Ground-state bootstrap of coupled anharmonic modes

On the whole of ℝ², with ħ = 1, H = ½(p_x² + p_y²) + V and
  V = −0.5x² + x⁴ + y⁴ − 0.5xy.
Bound the ground energy E₀ on both sides.

Bounds, including derived ones, are rounded outwards (lower ones down, upper ones up). Widths, growth factors and percentages come from the printed numbers, and keep two significant digits.

The ground state is invariant under (x, y) → (−x, −y). The partial derivatives of V are
  V_x = 4x³ − x − 0.5y
  V_y = 4y³ − 0.5x
Stationarity, ⟨[H, O]⟩ = 0, gives
  O = xp_x: ⟨p_x²⟩ = 4⟨x⁴⟩ − ⟨x²⟩ − 0.5⟨xy⟩
  O = yp_y: ⟨p_y²⟩ = 4⟨y⁴⟩ − 0.5⟨xy⟩
  O = xp_y − yp_x: −4⟨x³y⟩ + 4⟨xy³⟩ − 0.5⟨x²⟩ + ⟨xy⟩ + 0.5⟨y²⟩ = 0
So E₀ = ⟨ε⟩, with ε = 3x⁴ + 3y⁴ − x² − xy.

Every state has ⟨O†O⟩ ≥ 0, and the ground state also has ⟨O†[H, O]⟩ ≥ 0, as O cannot lower its energy. For O = ∂_x + W, with a polynomial W, these are ⟨P⟩ ≥ 0 and ⟨N⟩ ≥ 0, where
  P = xV_x + W² − W_x, N = ½V_xx − 2WV_x + 0.5|∇W|², and likewise in the other variables.

From below:
  O = ∂_x + x − 0.2y: P₁ = 4x⁴ − 0.9xy + 0.04y² − 1
  O = ∂_y − 0.2x + 1.3y: P₂ = 4y⁴ + 0.04x² − 1.02xy + 1.69y² − 1.3
  ε − 0.5P₁ − 0.5P₂ = x⁴ + y⁴ − 1.02x² − 0.04xy − 0.865y² + 1.15
This equals 0.66 + vᵀGv, where the positive pivots of G's Gaussian elimination show that it is a sum of squares:
  v = (y², xy, x², 1), G = [1, 0, −0.03, −0.4325; 0, 0.06, 0, −0.02; −0.03, 0, 1, −0.51; −0.4325, −0.02, −0.51, 0.49], pivots ≈ 1.0, 0.060, 1.0, 0.023
Hence E₀ ≥ 0.66.

From above:
  O = ∂_x + 2.8x: N₃ = −22.4x⁴ + 11.6x² + 2.8xy + 3.42
  O = ∂_y + 2.7y: N₄ = −21.6y⁴ + 2.7xy + 6y² + 3.645
  −ε − 0.16N₃ − 0.19N₄ = 0.584x⁴ + 1.104y⁴ − 0.856x² + 0.039xy − 1.14y² − 1.23975
This equals −1.9 + Σ vᵀGv:
  v = (y², x², 1), G = [1.104, 0, −0.585; 0, 0.584, −0.438; −0.585, −0.438, 0.66025], pivots ≈ 1.1, 0.58, 0.022
  v = (y, x), G = [0.03, 0.0195; 0.0195, 0.02], pivots ≈ 0.030, 0.0073
Hence E₀ ≤ 1.9.

Give weight 1 to x and y and weight 2 to each momentum. Both conditions, for all O up to a total weight, and stationarity, for products of two such O, form a semidefinite program in the moments. Its least and greatest ⟨H⟩ bound E₀, and its duals are checked exactly. The width between the bounds is relative to the zero-point energy, E₀ − min V ≈ 1.32.

constraints | free moments | lower | upper | width | seconds
⟨V⟩ with position moments only | 8 | −0.1458 | none | — | 0.01
weight 2, without ⟨O†[H, O]⟩ ≥ 0 | 7 | 0.70 | none | — | 0.01
weight 2 (8 operators) | 7 | 0.70 | 1.84 | 0.86 | 0.04
weight 3 (16 operators) | 15 | 1.1693 | 1.244 | 0.057 | 0.06
weight 4 (30 operators) | 24 | 1.175444 | 1.1770 | 0.0012 | 0.1
weight 5 (50 operators) | 39 | 1.17547687 | 1.1754803 | 2.6×10⁻⁶ | 0.5
weight 6 (80 operators) | 55 | 1.17547696 | 1.17547699 | 2.3×10⁻⁸ | 2

Trial states give E₀ ≤ 1.1828 (Hartree product) and E₀ ≤ 1.17547697 (44 oscillator states a variable). The bootstrap's upper bound passes the first at weight 4.

With constraints left out at weight 4, each bound's distance from the opposite end of the best interval, [1.17547696, 1.17547697], grows by the factor in brackets:

restriction | lower | upper
momenta appear in no product | 1.162 (×410) | 1.82 (×420)
no O above weight 2 mixes variables | 1.17537 (×3.2) | 1.1776 (×1.4)
⟨O†O⟩ only without momenta | 0.81 (×11000) | 1.35 (×110)
⟨O†O⟩ only to weight 3 | 1.1695 (×180) | 1.204 (×19)
no O of weight 4 acts on x | 1.1714 (×120) | 1.220 (×29)

The same constraints bound other means. The further columns are uncertified.

mean of | certified at weight 4 | a loose optimum at weight 2, without ⟨O†[H, O]⟩ ≥ 0 | Hartree product state
x² | [0.3286, 0.3308] | 0.5159 | 0.33
y² | [0.28923, 0.29014] | 0.41 | 0.29
xy | [0.02869, 0.02950] | 0.090 | 0 within 10⁻⁴
x⁴ | [0.28490, 0.28556] | 0.2662 | 0.28
p_x² | [0.7962, 0.7974] | 0.50 | 0.80

The loose optimum has ⟨x⁴⟩/⟨x²⟩² = 1.00, as if |x| took a single value, while the true ratio is in [2.603, 2.645]. The variance of y is at least 0.289, so the dipole sum rule makes its polarizability at least 4 × 0.289² ≥ 0.334. A Gaussian with variances 0.31 and 0.28 gives E₀ ≤ 1.2182, above the best upper bound by 3.2% of the zero-point energy.